Gap between bands 1 and 2 of a Dirac cone in a hexagonal superlattice with plane group p3m1

In the infinite plane, H = σ·p + U + mσz with p = −i∇ and

U = 0.2 C₁ − 0.2 C₂
m = 0.3
C₁ = sin x − sin y − sin(x − y)
C₂ = sin 2x − sin 2y − sin(2x − 2y)

The coordinates are the phases of the reciprocal basis vectors b₁ and b₂, the second anticlockwise of the first, and energies are in units of ħ|b₁| times the cone's velocity. Reciprocal vectors G = (h, j) have integer entries, and |G|² = h² + hj + j². Number the bands in order as …, −1, 1, …, continuing from the bare cones. Bound Δ = min E₂(k) − max E₁(k).

Bounds, including those on ‖W‖ and |k| below, are rounded outwards (lower ones down, upper ones up). Percentages and bounds on Δ come from the printed numbers.

Subdivision bounds the two entries of W = U + mσz: −0.74 ≤ 0.3 + 0.2 C₁ − 0.2 C₂ ≤ 1.34 and −1.34 ≤ −0.3 + 0.2 C₁ − 0.2 C₂ ≤ 0.74. So ‖W‖ ≤ 1.34.

H has no lowest level, so a truncated matrix A gives no bound by itself. In the window |E| < 0.94, and for |k| ≤ 0.578, an omitted wave keeps a margin d = |G| − 0.578 − 1.34 − 0.94. If every d is positive, the omitted block of H − E has an inverse between ±1/d, even while W is being switched on. So by the Schur complement, with N states kept, bands 1 and 2 lie between levels N/2 + 1 and N/2 + 2 of A − R and the same levels of A + R, where R = Σ W|p⟩⟨p|W/d over the omitted states. A bound counts only if it falls inside the window. Where a coarse search puts the edges:

states | least d | E₁ at K′, in A | certified | E₂ at (5/9, −1/9), in A | certified
14 | (√3 − 0.578) − 2.28 ≈ −1.126 | 0.54450 | no bound | 0.60482 | no bound
38 | (√7 − 0.578) − 2.28 ≈ −0.212 | 0.49885 | no bound | 0.58589 | no bound
86 | (√13 − 0.578) − 2.28 ≈ 0.748 | 0.48446 | [0.4802, 0.4880] | 0.57526 | [0.5735, 0.5767]
170 | (√25 − 0.578) − 2.28 ≈ 2.142 | 0.483325 | [0.483296, 0.483354] | 0.574793 | [0.574776, 0.574809]

In A, E₁ is too high with 14, 38 or 86 states, and E₂ is too high with 14, 38 or 86 states. The lattice's symmetries, with the spin turned to match and time reversed for each reflection, leave 1/6 of the zone, a triangle with corners Γ = (0, 0), K′ = (2/3, −1/3) and K = (1/3, 1/3).

k | bare cones | E₁ | E₂
Γ | 0, 1.000 | [0.2485, 0.2486] | [0.8101, 0.8102]
(1/2, 0) | 0.500, 0.500 | [0.4482, 0.4483] | [0.5773, 0.5774]
K | 0.577, 0.577 | [0.4585, 0.4586] | [0.6471, 0.6472]
K′ | 0.577, 0.577 | [0.4832, 0.4834] | [0.5786, 0.5787]

A is affine in k. On a triangle, the top Ritz value of A + R in the centre's states up to band 1 is convex, and so greatest at a corner. Six triangles give E₁ ≤ 0.5120:

corners | top Ritz value there
Γ, (1/3, −1/6), (1/6, 1/6) | 0.2509, 0.3571, 0.3558
(1/6, 1/6), (1/3, −1/6), (1/3, 1/12) | 0.3530, 0.3577, 0.4097
(1/6, 1/6), (1/3, 1/12), K | 0.3655, 0.4078, 0.5075
(1/3, −1/6), (1/2, −1/4), (1/2, 0) | 0.3617, 0.4422, 0.4813
(1/3, −1/6), (1/2, 0), K | 0.3861, 0.4663, 0.5120
(1/2, −1/4), K′, (1/2, 0) | 0.4524, 0.5043, 0.4645

For E₂, add to A − R a large multiple of the projector on the centre's states up to band 1. By its rank, the least eigenvalue is still at most the level that bounds E₂. That is concave, and so least at a corner. Six triangles give E₂ ≥ 0.5482:

corners | least eigenvalue there
Γ, (1/3, −1/6), (1/6, 1/6) | 0.8006, 0.6681, 0.6759
(1/6, 1/6), (1/3, −1/6), K | 0.6830, 0.6453, 0.5597
(1/3, −1/6), (1/2, −1/4), (5/12, −1/12) | 0.6741, 0.6028, 0.6159
(1/3, −1/6), (1/2, 0), K | 0.6315, 0.5576, 0.5803
(5/12, −1/12), (1/2, −1/4), (1/2, 0) | 0.6170, 0.5989, 0.5501
(1/2, −1/4), K′, (1/2, 0) | 0.5962, 0.5608, 0.5482

Conversely, E₁ ≥ 0.483296 at K′ and E₂ ≤ 0.574438 at (13/24, −1/12), found by the bisection below, so Δ ≤ 0.091142. The slack is the distance to that, as a share of its size. Now bisect the worst cell repeatedly, each half keeping its parent's bound if that is better.

triangles | max E₁ ≤ | min E₂ ≥ | Δ ≥ | slack | time
6 + 6 | 0.5120 | 0.5482 | 0.0362 | 60% | 0.8 s
24 + 24 | 0.4834 | 0.5707 | 0.0873 | 4.2% | 3.7 s
24 + 100 | 0.483356 | 0.574397 | 0.091041 | 0.11% | 8.6 s

So 0.091041 ≤ Δ ≤ 0.091142. Discarding the cells whose bounds rule them out puts the maximum within 0.019 of K′ and the minimum within 0.037 of (13/24, −1/12), up to symmetry, so the gap is indirect.